Casimir bounds for Ni₈ as an 8-site fragment of the face-centred cubic lattice

All 8 sites are Ni²⁺ (s = 1). H = Σ J Sᵢ·Sⱼ over 14 bonds (model values, cm⁻¹):
J = 20 on 3–6, 4–5
J = 4 on 1–2, 1–3, 1–4, 2–3, 2–5, 3–4, 3–5, 4–6, 5–6, 6–7, 6–8, 7–8
Bound E₀, the lowest of its 6561 energies, by splitting H into solvable pieces.

Bounds are rounded outwards (lower ones down, upper ones up). Gaps, the slack and its shares come from the printed numbers.

If H is a sum of pieces, E₀ is at least the sum of their lowest eigenvalues. S(A) sums the spins on the sites A, so S(A)² = Σ s(s+1) + 2Σ Sᵢ·Sⱼ. Two such spins of sizes a and b, coupled to c (written a ⊗ b → c), have S(A)·S(B) = [c(c+1) − a(a+1) − b(b+1)]/2. Images are under the 4 symmetries generated by (1 2)(4 5) and (7 8).

Minimizing each bond, E₀ ≥ −12×4×1×(1 + 1) − 2×20×1×(1 + 1) = −176. That would need S₃·S(1,2,4,5,6) = −5×2 = −10, below its minimum −6.

A star is a site with some of its neighbours. A linear program shares the couplings among stars:
  4 S₆·S(3,4,5,7,8) ≥ −4×1×(5 + 1) = −24
  4 S₃·S(1,6) ≥ −4×1×(2 + 1) = −12; likewise S₃·S(2,6)
  4 S₃·S(4,6) ≥ −4×1×(2 + 1) = −12; likewise S₃·S(5,6)
  4 S₄·S(1,5) ≥ −4×1×(2 + 1) = −12; likewise S₅·S(2,4)
  4 S₁·S₂ ≥ −4×1×(1 + 1) = −8
  12 S₄·S₅ ≥ −12×1×(1 + 1) = −24
  4 S₇·S₈ ≥ −4×1×(1 + 1) = −8
Pairs in several pieces get their full J: 5×4 = 20 on 3–6; 12 + 2×4 = 20 on 4–5 (and pairs equivalent by symmetry). So E₀ ≥ −24 − 2×12 − 2×12 − 2×12 − 8 − 24 − 8 = −136. No weights do better: ⟨Sᵢ·Sⱼ⟩ = −2 on 1–2, 3–6, 4–5, 7–8; −1 on 1–3, 1–4, 2–3, 2–5, 3–4, 3–5, 4–6, 5–6, 6–7, 6–8 obeys all such inequalities at this energy. But it makes S(3,4,5,6)² = 8 + 2×(−4×1 − 2×2) = −8, below its minimum 0.

Adding triangles and tetrahedra:
  2 S(3,4,5,6)² ≥ 0
  2 S(1,2,3)² ≥ 0
  4 S₄·S(1,5) ≥ −4×1×(2 + 1) = −12; likewise S₅·S(2,4)
  2 S(6,7,8)² ≥ 0
  16 S₃·S₆ ≥ −16×1×(1 + 1) = −32
  8 S₄·S₅ ≥ −8×1×(1 + 1) = −16
Pairs in several pieces get their full J: 16 + 4 = 20 on 3–6; 8 + 3×4 = 20 on 4–5 (and pairs equivalent by symmetry). Subtract the squares' s(s+1) terms, 20×2 = 40. So E₀ ≥ −2×12 − 32 − 16 − 40 = −112. Bicliques such as S(1,5)·S(2,3,4) gain nothing.

S(A)², S(B)² and S(A)·S(B) commute, so mixed pieces are solvable too, bonded or not:
  4 S₃·S(1,2,6) + S(1,2,6)² is least at 1 ⊗ 2 → 1: 4×(−3) + 6 = −6
  2 S(3,4,5,6)² ≥ 0
  4 S₆·S(3,7,8) + S(3,7,8)² is least at 1 ⊗ 2 → 1: 4×(−3) + 6 = −6
  −2 S₃·S(7,8) + S(7,8)² is least at 1 ⊗ 1 → 2: −2×1 + 2 = 0
  4 S₄·S(1,5) ≥ −4×1×(2 + 1) = −12; likewise S₅·S(2,4)
  −2 S₆·S(1,2) + S(1,2)² is least at 1 ⊗ 1 → 2: −2×1 + 2 = 0
  8 S₃·S₆ ≥ −8×1×(1 + 1) = −16
  8 S₄·S₅ ≥ −8×1×(1 + 1) = −16
Pairs in several pieces get their full J: 2×2 = 4 on 1–2, 7–8; 2 − 2 = 0 on 1–6, 3–7; 8 + 3×4 = 20 on 3–6, 4–5 (and pairs equivalent by symmetry). Subtract the squares' s(s+1) terms, 18×2 = 36. So E₀ ≥ −6 − 6 − 2×12 − 16 − 16 − 36 = −104.

Any state's mean energy bounds E₀ from above. A collinear state with 2, 4, 6 down frustrates 1–3, 3–5, 4–6, 7–8 and gives −2×20 − 8×4 + 4×4 = −56. In a coupled state Sᵢ acts as gᵢS(A) (projection theorem), with g = 1 at first. Joining A to B adds the energy K times the product S(A)·S(B), where K = Σ J gᵢgⱼ over the bonds between them:
  S₃ with S₆, 1 ⊗ 1 → 0: product (0 − 2 − 2)/2 = −2, K = 20, energy −40.
  S₄ with S₅, 1 ⊗ 1 → 0: product (0 − 2 − 2)/2 = −2, K = 20, energy −40.
  S₇ with S₈, 1 ⊗ 1 → 0: product (0 − 2 − 2)/2 = −2, K = 4, energy −8.
  S₁ with S₂, 1 ⊗ 1 → 0: product (0 − 2 − 2)/2 = −2, K = 4, energy −8.
So E₀ ≤ −2×40 − 2×8 = −96, with S = 0.

method | certified E₀ | relative gap to −99.747
14 bonds | ≥ −176.000 | 76%
+ 84 stars | ≥ −136.000 | 36%
+ 9 triangles and tetrahedra | ≥ −112.000 | 12%
+ 14 bicliques | ≥ −112.000 | 12%
9 pieces as above | ≥ −104.000 | 4.3%
SDP, ⟨O†O⟩ ≥ 0 for O linear in the spins (14 moments, <0.1 s) | ≥ −118.723 | 19%
SDP, O quadratic (168 moments, 0.1 s) | ≥ −99.969 | 0.22%
collinear | ≤ −56.000 | 44%
coupled | ≤ −96.000 | 3.8%
diagonalization (blocks ≤ 280, <0.1 s) | −99.748 to −99.747 | 0

Uncertified ⟨Sᵢ·Sⱼ⟩, averaged over images, in the ground state (coupled state in brackets): −1.854 (−2.000) on 1–2, −0.020 (0.000) on 1–3, −0.890 (0.000) on 1–4, 0.019 (0.000) on 3–4, −1.998 (−2.000) on 3–6, −1.854 (−2.000) on 4–5, −0.020 (0.000) on 4–6, 0.000 (0.000) on 6–7, −2.000 (−2.000) on 7–8. The last split's slack, −99.747 + 104 = 4.253, divides among its pieces by how far their means in that state (from unrounded correlations) exceed their minima:
piece | mean | minimum | share with images
4 S₄·S(1,5) | −10.98 | −12 | 48%
8 S₄·S₅ | −14.83 | −16 | 28%
2 S(3,4,5,6)² | 0.58 | 0 | 14%
4 S₃·S(1,2,6) + S(1,2,6)² | −5.78 | −6 | 5%
−2 S₆·S(1,2) + S(1,2)² | 0.22 | 0 | 5%
8 S₃·S₆ | −15.984 | −16 | <0.5%
4 S₆·S(3,7,8) + S(3,7,8)² | −5.992 | −6 | <0.5%
−2 S₃·S(7,8) + S(7,8)² | 0 | 0 | 0%

Diagonalization finds S = 0 for the ground state. It puts other total spins, led by 1, above −96.871, so at least 2.876 cm⁻¹ higher.